Ground-state bootstrap of a circuit of four Josephson junctions on three islands

Superconducting islands 1, 2 and 3 and the ground, 0, are joined by the junctions 1–3, 2–0 (two pairs at a time), 2–3 (flux phase π/2) and 3–0. A junction of the default area, 1, has capacitance C and Josephson energy 4, in units of e²/2C. A further capacitance C joins each of 1–0, 2–0 and 3–0. H = 4nᵀc⁻¹n + V, where c is the capacitance matrix in units of C, nⱼ = −i ∂/∂φⱼ counts Cooper pairs, with no cut-off, and
  V = −4 cos φ₃ − 4 cos(φ₁ − φ₃) − 4 cos 2φ₂ + 4 sin(φ₂ − φ₃).
Bound the ground energy E₀ on both sides.

Bounds are rounded outwards (lower ones down, upper ones up). Gaps and growth factors come from the printed numbers.

Here c = [2, 0, −1; 0, 3, −1; −1, −1, 4], so the charging energy is (44n₁² + 8n₁n₂ + 24n₁n₃ + 28n₂² + 16n₂n₃ + 24n₃²)/19. The ground state is invariant under (φ₁, φ₂, φ₃) → (−φ₁, −φ₂ + π, −φ₃). For an angle θ, write i[H, θ] = 2κm with [θ, m] = i, and V′ = i[m, V]. The stationarity of m sin tθ is the recursion 2κt⟨m cos tθ m⟩ = ⟨V′ sin tθ⟩ − ½κt³⟨cos tθ⟩. For instance, at t = 1:
  θ = φ₁ − φ₃: κ = 44/19, m = (8n₁ − n₂ − 3n₃)/11, V′ = (−12 sin φ₃ + 44 sin(φ₁ − φ₃) − 8 sin 2φ₂ + 8 cos(φ₂ − φ₃))/11
    ⟨m cos θ m⟩ = (209 + 57⟨cos φ₁⟩ − 121⟨cos(φ₁ − φ₃)⟩ + 38⟨sin(φ₁ − φ₂)⟩ − 57⟨cos(φ₁ − 2φ₃)⟩ − 209⟨cos(2φ₁ − 2φ₃)⟩ + 38⟨cos(φ₁ + 2φ₂ − φ₃)⟩ + 38⟨sin(φ₁ + φ₂ − 2φ₃)⟩ − 38⟨cos(φ₁ − 2φ₂ − φ₃)⟩)/484
  θ = 2φ₂: κ = 112/19, m = (n₁ + 7n₂ + 2n₃)/14, V′ = (4 sin φ₃ − 2 sin(φ₁ − φ₃) + 28 sin 2φ₂ + 10 cos(φ₂ − φ₃))/7
    ⟨m cos θ m⟩ = (266 − 392⟨cos 2φ₂⟩ + 95⟨sin(φ₂ + φ₃)⟩ − 38⟨cos(2φ₂ + φ₃)⟩ + 38⟨cos(2φ₂ − φ₃)⟩ + 19⟨cos(φ₁ + 2φ₂ − φ₃)⟩ − 19⟨cos(φ₁ − 2φ₂ − φ₃)⟩ − 266⟨cos 4φ₂⟩ + 95⟨sin(3φ₂ − φ₃)⟩)/1568

For a real periodic F, H is the local energy ε = (H exp F)/exp F plus a positive form in the operators ∂ⱼ − ∂ⱼF. Take
  F = 0.6 cos φ₃ + 0.8 cos(φ₁ − φ₃) + 0.4 cos 2φ₂ − 0.6 sin(φ₂ − φ₃)
  ∂₁F = −0.8 sin(φ₁ − φ₃)
  ∂₂F = −0.8 sin 2φ₂ − 0.6 cos(φ₂ − φ₃)
  ∂₃F = −0.6 sin φ₃ + 0.8 sin(φ₁ − φ₃) + 0.6 cos(φ₂ − φ₃)
  ε = (−846 − 144 cos φ₁ + 144 sin φ₂ − 1540 cos φ₃ − 1020 cos(φ₁ − φ₃) − 96 sin(φ₁ − φ₂) − 780 cos 2φ₂ − 240 sin(φ₂ + φ₃) + 1360 sin(φ₂ − φ₃) + 108 cos 2φ₃ + 144 cos(φ₁ − 2φ₃) + 96 cos(2φ₂ + φ₃) − 96 cos(2φ₂ − φ₃) − 144 sin(φ₂ − 2φ₃) + 352 cos(2φ₁ − 2φ₃) − 64 cos(φ₁ + 2φ₂ − φ₃) − 96 sin(φ₁ + φ₂ − 2φ₃) + 64 cos(φ₁ − 2φ₂ − φ₃) + 224 cos 4φ₂ − 240 sin(3φ₂ − φ₃) − 162 cos(2φ₂ − 2φ₃))/475
A sum of squares proves ε ≥ −8.8, so E₀ ≥ −8.8.

At level L, an operator O combines products of up to L of V's exponentials, and of up to L − 1 with one nⱼ. Every state has ⟨O†O⟩ ≥ 0, and the ground state is stationary and has ⟨O†[H, O]⟩ ≥ 0 too. The least and greatest ⟨H⟩ that they allow bound E₀, by exactly checked semidefinite duals. The gap is from the lower bound to the best trial energy, relative to the zero-point energy, E₀ − min V ≈ 6.60.

L | operators | lower, from ⟨O†O⟩ alone | lower | upper | gap | seconds
1 | 12 | −9.69 | −9.45 | none | 0.33 | 0.07
2 | 68 | −7.362 | −7.310 | −5.40 | 0.0030 | 8

Trial states give E₀ ≤ −6.39 (a product state) and E₀ ≤ −7.290 (all |nⱼ| ≤ 9). With constraints left out at level 2:

restriction | lower | distance from the best trial energy grows by
no product of two exponentials | −7.72 | ×22
no new operator uses φ₁ − φ₃ | −7.49 | ×10
no new operator uses φ₂ − φ₃ | −7.40 | ×5.5

The constraints bound other means too. The last two columns are uncertified.

mean of | certified at level 2, with ⟨H⟩ ≤ the trial energy | an optimum of ⟨O†O⟩ ≥ 0 at level 1 | product state
cos(φ₁ − φ₃) | [0.711, 0.742] | 0.74 | 0.60
cos 2φ₂ | [0.393, 0.476] | 0.63 | 0.53
sin(φ₂ − φ₃) | [−0.643, −0.617] | −0.82 | −0.56
cos φ₃ | [0.675, 0.701] | 0.85 | 0.71

The harmonic approximation min V + ½Σω, with min V ≈ −13.888 and ω ≈ 3.13, 4.71, 7.10, gives −6.418, which is provably too high.